Is there a complete gap above band 2 of a rectangular lattice with plane group pg?

An atom in the infinite continuum has H = −∇² + V with

V = 3 cos x − 4 sin x cos y + 1.5 sin 2y.

The coordinates are the phases bᵢ·r of the cell's reciprocal basis, so ∇² = ∂x² + 2∂y², with energies in units of ħ²b₁²/2m. Reciprocal vectors G = (h, j) have integer entries, and |G|² = h² + 2j². Bound Δ = min E₃(k) − max E₂(k), over the whole Brillouin zone of the primitive cell.

Bounds are rounded outwards (lower ones down, upper ones up), and squared distances are rounded up. Percentages and bounds on Δ come from the printed numbers, unless marked “before rounding” or “by slope”.

Term by term V ≥ −(3×1 + 4×1 + 1.5×1) = −8.5, and subdividing the cell proves V ≥ v = −5.89. Treated as separate oscillators (uncertified), the wells give Δ ≈ 2.9.

well at (in units of π) | per primitive cell | V | curvatures κ | quanta √(2κ) | lowest level
(1.27, 0.83) | 2 | −5.88 | 4.28, 15.9 | 2.93, 5.64 | −1.60

Symmetry and time reversal leave 1/4 of the zone, a quadrilateral with corners Γ = (0, 0), X = (1/2, 0), Y = (0, 1/2) and S = (1/2, 1/2), where |k|² ≤ 3/4. Plane waves up to a cutoff give upper bounds. On the rest H(k) ≥ d(G) = (|G| − |k|max)² − 5.89. If every d exceeds 0.1, subtracting Σ V|G⟩⟨G|V/(d − 0.1) over them (Schur) gives a lower matrix, whose levels below 0.1 are lower bounds at every k. Where a coarse search puts the edges, the two matrices give:

G² up to | waves | least d | E₂ at Γ | E₃ at (1/2, 3/10)
4 | 11 | (√6 − 0.866)² − 5.89 ≈ −3.4 | ≤ −1.62, no lower bound | ≤ 0.40, no lower bound
11 | 27 | (√12 − 0.866)² − 5.89 ≈ 0.9 | [−2.84, −1.82] | [−2.02, −0.04]
22 | 51 | (√24 − 0.866)² − 5.89 ≈ 10.4 | [−1.8957, −1.8935] | [−0.1033, −0.0985]
44 | 101 | (√48 − 0.866)² − 5.89 ≈ 30.9 | [−1.89460, −1.89456] | [−0.10118, −0.10114]

With 101 waves, the symmetry points and corners show that Δ ≤ −0.05 + 1.9 = 1.85:

k | levels for V = 0 | lower bands, roughly | E₂ | E₃
Γ | 0, 1 (×2) | −2.6 | [−1.90, −1.89] | [−0.05, −0.04]
X | 1/4 (×2), 9/4 (×6) | −2.6 | [−1.90, −1.89] | [−0.06, −0.05]
Y | 1/2 (×2), 3/2 (×4) | −2.3 | [−2.29, −2.28] | [−0.01, 0.00]
S | 3/4 (×4) | −2.3 | [−2.29, −2.28] | [−0.03, −0.02]

In between, use that H(k) − |k|² is affine in k. Cut the domain into six cells and freeze the two lowest states of each centre. Their top Ritz value is at least E₂ and convex in k, so the corners prove E₂ ≤ −1.77:

corners | top Ritz value there
Γ, (0, 1/4), (1/4, 1/4) | −1.77, −1.98, −1.95
Γ, X, (1/4, 1/4) | −1.78, −1.78, −1.91
(0, 1/4), Y, (1/4, 1/4) | −1.99, −2.20, −1.96
(1/4, 1/4), Y, S | −1.95, −2.17, −2.17
(1/4, 1/4), X, (1/2, 1/4) | −1.95, −1.78, −1.98
(1/4, 1/4), (1/2, 1/4), S | −1.96, −1.99, −2.20

For E₃, cut the domain afresh, and in each cell add to the lower matrix a large multiple of the projector on the centre's two lowest states. That has rank two, so the least eigenvalue μ is still at most E₃. For any point c, μ − |k − c|² is concave in k, so its least value at the corners bounds the whole cell. With rounded entries this gives E₃ ≥ −0.20:

corners | μ there | c | squared distance to c | least difference
Γ, (0, 1/4), (1/4, 1/4) | −0.12, −0.11, −0.12 | (0.12, 0.12) | 0.05, 0.05, 0.06 | −0.18
Γ, X, (1/4, 1/4) | −0.09, −0.10, −0.16 | (0.26, 0.13) | 0.11, 0.10, 0.03 | −0.20
(0, 1/4), Y, (1/4, 1/4) | −0.10, −0.07, −0.13 | (0.16, 0.34) | 0.05, 0.08, 0.03 | −0.16
(1/4, 1/4), Y, S | −0.14, −0.11, −0.12 | (0.26, 0.41) | 0.06, 0.09, 0.08 | −0.20
(1/4, 1/4), X, (1/2, 1/4) | −0.13, −0.13, −0.13 | (0.38, 0.12) | 0.06, 0.05, 0.05 | −0.19
(1/4, 1/4), (1/2, 1/4), S | −0.13, −0.12, −0.09 | (0.36, 0.34) | 0.03, 0.04, 0.08 | −0.17

Conversely, E₂ ≥ −1.89460 at Γ and E₃ ≤ −0.10239 at about (0.500, 0.273), found by the bisection below, so Δ ≤ 1.79221. The slack is the distance to that, as a share of its size. Now bisect the worst cell repeatedly, each half keeping its parent's bound if that is better. Here the corner values and distances aren't rounded. For comparison, the last column uses only that √(E + 5.89) has slope at most 1 in k, with at least as many cells.

cells | max E₂ ≤ | min E₃ ≥ | Δ ≥ | slack | time | Δ ≥, by slope
2 + 2 | −1.50 | −0.45 | 1.05 | 41% | 46 ms | −2.53
6 + 6 | −1.77 | −0.19 | 1.58 | 12% | 0.2 s | −0.59
24 + 24 | −1.879 | −0.124 | 1.755 | 2.1% | 0.8 s | 0.64
100 + 100 | −1.89431 | −0.10249 | 1.79182 | 0.022% | 2.9 s | 1.24

So 1.79182 ≤ Δ ≤ 1.79221, and the gap is complete. Before rounding, the cutoff's uncertainty in the two levels behind the upper bound makes up 17% of this interval. Discarding the cells whose bounds rule them out puts the maximum within 0.17 of Γ and the minimum within 0.14 of (0.5, 0.273), up to symmetry, so the gap is indirect. The symmetry points and corners alone overestimate Δ by at least −0.06 + 1.89 − 1.793 = 0.037. The oscillator estimate is about 1.6 times the gap.

The same proof at other depths gives:

V scaled by | max E₂ | min E₃ | Δ
0.25 | [0.69, 0.70] | [0.91, 0.92] | [0.21, 0.23]
0.5 | [−0.02, −0.01] | [0.81, 0.82] | [0.82, 0.84]
0.75 | [−0.92, −0.90] | [0.43, 0.45] | [1.33, 1.37]
1 | [−1.89460, −1.89431] | [−0.10249, −0.10239] | [1.79182, 1.79221]